Bounds on the magnetization curve of the spin-1/2 Heisenberg antiferromagnet on a modulated dice lattice, J = (1, 2/3, 1/2)

Spins 1/2 sit on an infinite dice lattice with a periodic pattern of couplings. Its 2D cell has nine sites (A1, A2, B, C1 to C6), and C2(−1,0) is C2 shifted by (−1,0) cells. Each cell's 18 bonds form three symmetry classes:
class 1, J₁ = 1: A1–C2(−1,0), A1–C5, A1–C6, A2–C1(1,−1), A2–C3, A2–C4 (making three-arm stars)
class 2, J₂ = 2/3: A1–C1, A1–C3(−1,0), A1–C4, A2–C2(0,−1), A2–C5(1,0), A2–C6 (making three-arm stars)
class 3, J₃ = 1/2: B–C1, B–C2, B–C3, B–C4(0,1), B–C5(0,1), B–C6 (making six-arm stars)
H = Σ J Sᵢ·Sⱼ − h Σ Sᶻᵢ counts each bond once, with ħ = 1. Bound the ground-state energy per site e at every h ≥ 0, and the field h* at which all spins become polarized.

Decimal bounds and ranges are rounded outwards (lower ends down, upper ends up). Gaps and the trial energy's size come from the rounded bounds.

Let c₁, c₂, c₃ be the mean of ⟨S·S⟩ over each class, and m that of ⟨Sᶻ⟩, which by site letter is m = (2/9)m(A) + (1/9)m(B) + (2/3)m(C). Then e = (2/3)c₁ + (4/9)c₂ + (1/3)c₃ − hm. A piece with total spin T has Tᶻ ≤ T, so any rising line under its levels, plotted against T, is an operator inequality in Tᶻ. Averaged over the piece's symmetry copies, it holds for these means in any state. S₁, S₂, … are a piece's spins as listed, and a sum of spins shares its letter with its quantum number.

The bond A1–C2(−1,0) has levels −3/4, 1/4 at T = 0, 1, so c₁ ≥ max[−3/4, m(A) + m(C) − 3/4].
The bond A1–C1 likewise gives c₂ ≥ max[−3/4, m(A) + m(C) − 3/4].
The bond B–C1 likewise gives c₃ ≥ max[−3/4, m(B) + m(C) − 3/4].
(a) On the four-arm star {A1, C1, C5, C6, C2(−1,0)}, K = S₂+S₃+S₄+S₅ and T = S₁+K give S₁·K = (1/2)T(T+1) − (1/2)K(K+1) − 3/8. Its lowest level for each T is −1, −3/2, 1 at T = 1/2, 3/2, 5/2, and Tᶻ averages to m(A) + 4m(C). So
  3c₁ + c₂ ≥ max[−3/2, (5/2)m(A) + 10m(C) − 21/4].
(b) On the six-arm star {B, C1, C2, C3, C6, C4(0,1), C5(0,1)}, K = S₂+…+S₇ and T = S₁+K give S₁·K = (1/2)T(T+1) − (1/2)K(K+1) − 3/8. Its lowest level for each T is −1, −3/2, −2, 3/2 at T = 1/2, 3/2, 5/2, 7/2, and Tᶻ averages to m(B) + 6m(C). So
  6c₃ ≥ max[−2, (7/2)m(B) + 21m(C) − 43/4].
(c) The six-arm star {A1, C1, C4, C5, C6, C2(−1,0), C3(−1,0)} has the levels of (b), and Tᶻ averages to m(A) + 6m(C). So
  3c₁ + 3c₂ ≥ max[−2, (7/2)m(A) + 21m(C) − 43/4].

Minimizing e under these, with c₁ ≤ 1/4, c₂ ≤ 1/4, c₃ ≤ 1/4, |m(A)| ≤ 1/2, |m(B)| ≤ 1/2 and |m(C)| ≤ 1/2, gives a broken line:
h | optimal c₁, c₂, c₃ | optimal m(A), m(B), m(C) | e ≥
0 to 10/9 | −5/12, −1/4, −1/3 | −1/18, 1/36, 7/18 | −1/2 − (1/4)h
10/9 to 3 | −1/3, −1/3, −1/3 | 1/30, 1/30, 23/60 | −13/27 − (4/15)h
3 to 53/14 | −1/3, −1/3, 2/15 | 1/30, 1/2, 23/60 | −44/135 − (43/135)h
above 53/14 | 1/4, 1/4, 1/4 | 1/2, 1/2, 1/2 | 13/36 − (1/2)h
As e is concave in h, and its slope is at least −1/2, only the corners need proof, each by a positive combination of the inequalities:
  h = 0: e = (1/9)(3c₁ + c₂) + (1/3)c₃ + (1/3)(c₁ + c₂) ≥ −1/6 − 1/9 − 2/9 = −1/2
  h = 10/9: e = (10/81)(c₁ − m(A) − m(C)) + (10/81)(c₃ − m(B) − m(C)) + (2/81)(6c₁ + 2c₂ − 5m(A) − 20m(C)) + (17/81)c₃ + (32/81)(c₁ + c₂) ≥ −5/54 − 5/54 − 7/27 − 17/243 − 64/243 = −7/9
  h = 3: e = (13/90)(c₁ − m(A) − m(C)) + (17/90)(c₂ − m(A) − m(C)) + (1/3)(c₃ − m(B) − m(C)) + (1/15)(6c₁ + 2c₂ − 5m(A) − 20m(C)) + (11/90)(c₁ + c₂) ≥ −13/120 − 17/120 − 1/4 − 7/10 − 11/135 = −173/135
  h = 53/14: e = (11/126)(−m(B)) + (8/63)(c₁ − m(A) − m(C)) + (50/189)(c₂ − m(A) − m(C)) + (1/3)(c₃ − m(B) − m(C)) + (17/189)(6c₁ + 2c₂ − 5m(A) − 20m(C)) ≥ −11/252 − 2/21 − 25/126 − 1/4 − 17/18 = −193/126

Trial states give upper bounds. In the cone state the spins have azimuth 0° at A1, 0° at A2, 0° at B, 180° at C1, 180° at C2, 180° at C3, 180° at C4, 180° at C5, 180° at C6 in every cell, and one polar angle θ. So e ≤ −(13/36) sin²θ + (13/36) cos²θ − (1/2)h cos θ, which is least at cos θ = (9/26)h, up to 1.
State 1 has A1, A2 and B down and the rest up: c₁ = −1/4, c₂ = −1/4, c₃ = −1/4 and m = 1/6, so e ≤ −13/36 − (1/6)h.
State 2 has A1 and A2 down and the rest up: c₁ = −1/4, c₂ = −1/4, c₃ = 1/4 and m = 5/18, so e ≤ −7/36 − (5/18)h.
State 3 has all spins up: c₁ = 1/4, c₂ = 1/4, c₃ = 1/4 and m = 1/2, so e ≤ 13/36 − (1/2)h.

The pieces are added one at a time below. Gaps are relative to 0.361, the size of the trial energy at h = 0. The last column is what the inequalities allow once e is at most the trial energy, before that is rounded.
h | e ≥ from bonds | with (a) | with (b) | with (c) | e ≤ | gap | m over its saturated value
0 | −1.084 | −0.750 | −0.612 | −0.500 | −0.361 (state 1) | 39% | ≤ 0.62
1 | −1.250 | −0.917 | −0.797 | −0.750 | −0.527 (state 1) | 62% | 0.05 to 0.73
2 | −1.417 | −1.084 | −1.038 | −1.015 | −0.750 (state 2) | 73% | 0.25 to 0.88
3 | −1.584 | −1.292 | −1.292 | −1.282 | −1.138 (state 3) | 40% | 0.42 to 1.00

Above h = 53/14 the lower bound equals the polarized state's energy, so h* ≤ 53/14. The cone is lower than that state up to h = 26/9. Small tilts εu, with u = 8, 8, 2, −3, −3, −3, −3, −3, −3 on A1, A2, B, C1, C2, C3, C4, C5, C6, do better. As Σ(uᵢ − uⱼ)² is 726, 726 and 150 by class, they change a cell's energy by ε²/2 times hΣSᵢuᵢ² − ΣJSᵢSⱼ(uᵢ − uⱼ)² = 93h − 1285/4, which is negative for h < 1285/372. So 3.454 ≤ h* ≤ 3.786.